A sum of squares for a cluster–Ising model on an infinite stub chain

Each site has a spin ½ with Pauli matrices X, Y, Z, and a string is a product of these. H is the sum of h over all shifts of the site numbers by multiples of 3. Enclose the ground-state energy per cell, e₀, for
  (a) h = −4Z₃X₄Z₅Z₆ − 4Z₁X₂ − 2Z₁X₃Z₄ + 3X₁X₂ − X₁X₃ − X₃X₄
  (b) h = −2Z₃X₄Z₅Z₆ − 4Z₁X₂ − 2Z₁X₃Z₄ − 2Z₁Z₂ − Z₁Z₃ − 2Z₃Z₄

Bounds are rounded outwards (lower ones down, upper ones up). Unless stated otherwise, percentages come from the rounded numbers as printed.

(a) Giving each term its own lowest eigenvalue, e₀ ≥ −15. The aim is to write the energy as a constant plus squares A†A, whose means cannot be negative. H is unchanged by shifts. Average the ground state over them, and write ≃ between operators that then have equal means. In A†A, two strings with real coefficients leave a cross term only if they commute, and a relative factor i reverses that. Take
  A₁ = 10 − 9Z₃X₄Z₅Z₆ − 3X₆X₇ − 2iY₄ + X₂X₃
    A₁†A₁ = 195 − 180Z₃X₄Z₅Z₆ − 60X₆X₇ + 20X₂X₃ − 36Z₃Z₄Z₅Z₆ − 6X₂X₃X₆X₇ ≃ 195 − 180Z₃X₄Z₅Z₆ − 60X₃X₄ + 20X₂X₃ − 36Z₃Z₄Z₅Z₆ − 6X₂X₃X₆X₇
  A₂ = 5X₄ + 5Z₄ + 6iY₄X₅ + 3iZ₃X₄Y₅Z₆
    A₂†A₂ = 95 − 60Z₄X₅ + 60X₄X₅ − 30Z₃Y₄Y₅Z₆ + 36Z₃Z₄Z₅Z₆ ≃ 95 − 60Z₁X₂ + 60X₁X₂ − 30Z₃Y₄Y₅Z₆ + 36Z₃Z₄Z₅Z₆
  A₃ = 6 − Z₃X₄Z₅Z₆ − 3Z₄X₅ − 2Z₄X₆Z₇ + 2X₄X₅ − X₄X₆
    A₃² = 55 − 12Z₃X₄Z₅Z₆ − 36Z₄X₅ − 24Z₄X₆Z₇ + 24X₄X₅ − 12X₄X₆ + 6Z₃Y₄Y₅Z₆ + 4Z₃Y₄Z₅Y₆Z₇ + 12X₅X₆Z₇ − 4X₅X₆ ≃ 55 − 12Z₃X₄Z₅Z₆ − 36Z₁X₂ − 24Z₁X₃Z₄ + 24X₁X₂ − 12X₁X₃ + 6Z₃Y₄Y₅Z₆ + 4Z₃Y₄Z₅Y₆Z₇ + 12X₂X₃Z₄ − 4X₂X₃
Let W = A₁†A₁ + A₂†A₂ + 5A₃², and compare it with the energy term by term:
operator | coefficient in W | in 60h
Z₃X₄Z₅Z₆ | −180 + 5·(−12) = −240 | −240
Z₁X₂ | −60 + 5·(−36) = −240 | −240
Z₁X₃Z₄ | 5·(−24) = −120 | −120
X₁X₂ | 60 + 5·24 = 180 | 180
X₁X₃ | 5·(−12) = −60 | −60
X₃X₄ | −60 | −60
X₂X₃ | 20 + 5·(−4) = 0 | 0
Z₃Z₄Z₅Z₆ | −36 + 36 = 0 | 0
X₂X₃X₆X₇ | −6 | 0
Z₃Y₄Y₅Z₆ | −30 + 5·6 = 0 | 0
Z₃Y₄Z₅Y₆Z₇ | 5·4 = 20 | 0
X₂X₃Z₄ | 5·12 = 60 | 0
1 | 195 + 95 + 5·55 = 565 | 0
So 60h ≃ W − 565 + 6X₂X₃X₆X₇ − 20Z₃Y₄Z₅Y₆Z₇ − 60X₂X₃Z₄. As ⟨W⟩ ≥ 0 and no string's mean exceeds 1 in size, e₀ ≥ (−565 − 6 − 20 − 60)/60 = −10.85.

For an upper bound, start from the uniform mixture with Z₁X₂ = Z₁X₃Z₄ = Z₃X₄Z₅Z₆ = 1, repeated every three sites. With c = cos θ and s = sin θ, U = exp(iθG/2) has U†PU = cP + i·sPG if P anticommutes with G. Apply U, with all its repeats, for
  G = Y₁, c₁ = 24/25, s₁ = 7/25
Only products of the fixed strings have nonzero means in the starting state, so ⟨Z₃X₄Z₅Z₆⟩ = ⟨Z₁X₂⟩ = c₁ = 24/25, ⟨Z₁X₃Z₄⟩ = c₁² = 576/625, ⟨X₁X₂⟩ = −s₁ = −7/25, ⟨X₁X₃⟩ = ⟨X₃X₄⟩ = 0. This gives ⟨h⟩ = −4·(24/25) − 4·(24/25) − 2·(576/625) + 3·(−7/25) = −10.3632.

Hence −10.85 ≤ e₀ ≤ −10.3632, a gap of 4.7% of the trial energy's depth below the spectrum's mean (at 0). A ring of 12 sites gives −10.465 (uncertified). Of the unrounded lower bound's slack in that ring, in shares rounded to add up, the squares in turn hold 35%, 5%, 26%, and the leftover terms 34%.

(b) Term by term, e₀ ≥ −13. Average as before. Take
  A₁ = 6 − Z₃X₄Z₅Z₆ − 4Z₄X₅ − 4Z₄Z₅ + 2iY₅
    A₁†A₁ = 73 − 12Z₃X₄Z₅Z₆ − 64Z₄X₅ − 32Z₄Z₅ + 8Z₃Y₄Y₅Z₆ − 4Z₃X₄X₅Z₆ ≃ 73 − 12Z₃X₄Z₅Z₆ − 64Z₁X₂ − 32Z₁Z₂ + 8Z₃Y₄Y₅Z₆ − 4Z₃X₄X₅Z₆
  A₂ = 4Z₄X₅ + iY₄Z₅Z₆ − 3Z₃X₅ − 3Z₁X₃X₅
    A₂†A₂ = 35 − 24Z₃Z₄ − 24Z₁X₃Z₄ − 6Z₃Y₄Y₅Z₆ − 6Z₁X₃Y₄Y₅Z₆
  A₃ = 6Z₄X₅ − 2iZ₁Y₃ + iZ₃Y₄Z₆ − 4X₅Z₆ − 5Z₃Y₄Y₅Z₆
    A₃†A₃ = 82 + 12Z₃X₄X₅Z₆ − 48Z₄Z₆ − 60Z₃X₄Z₅Z₆ + 20Z₁X₃Y₄Y₅Z₆ ≃ 82 + 12Z₃X₄X₅Z₆ − 48Z₁Z₃ − 60Z₃X₄Z₅Z₆ + 20Z₁X₃Y₄Y₅Z₆
Let W = 3A₁†A₁ + 4A₂†A₂ + A₃†A₃:
operator | in W | in 48h
Z₃X₄Z₅Z₆ | 3·(−12) − 60 = −96 | −96
Z₁X₂ | 3·(−64) = −192 | −192
Z₁X₃Z₄ | 4·(−24) = −96 | −96
Z₁Z₂ | 3·(−32) = −96 | −96
Z₁Z₃ | −48 | −48
Z₃Z₄ | 4·(−24) = −96 | −96
Z₃Y₄Y₅Z₆ | 3·8 + 4·(−6) = 0 | 0
Z₃X₄X₅Z₆ | 3·(−4) + 12 = 0 | 0
Z₁X₃Y₄Y₅Z₆ | 4·(−6) + 20 = −4 | 0
1 | 3·73 + 4·35 + 82 = 441 | 0
So 48h ≃ W − 441 + 4Z₁X₃Y₄Y₅Z₆. Thus e₀ ≥ (−441 − 4)/48 = −445/48 ≥ −9.2709.

For an upper bound, start from the uniform mixture with Z₁X₂ = Z₁X₃Z₄ = Z₃X₄Z₅Z₆ = 1, repeated every three sites. Apply U, with all its repeats, in turn for
  G = Z₁Y₃, c₁ = 15/17, s₁ = 8/17
  G = Y₂, c₂ = 24/25, s₂ = 7/25
  G = Y₃Z₄, c₃ = 40/41, s₃ = 9/41
Then ⟨Z₃X₄Z₅Z₆⟩ = c₁c₂c₃ = 576/697, ⟨Z₁X₂⟩ = c₂ = 24/25, ⟨Z₁X₃Z₄⟩ = c₁c₃ = 600/697, ⟨Z₁Z₂⟩ = s₂ = 7/25, ⟨Z₁Z₃⟩ = c₁s₃ = 135/697, ⟨Z₃Z₄⟩ = s₁c₃ = 320/697. This gives ⟨h⟩ = −2·(576/697) − 4·(24/25) − 2·(600/697) − 2·(7/25) − 135/697 − 2·(320/697) ≤ −8.8863.

Hence −9.2709 ≤ e₀ ≤ −8.8863, a gap of 4.3% of the trial energy's depth below the spectrum's mean (at 0). A ring of 12 sites gives −8.988. The squares hold 4%, 20%, 58%, and the leftover terms 18%.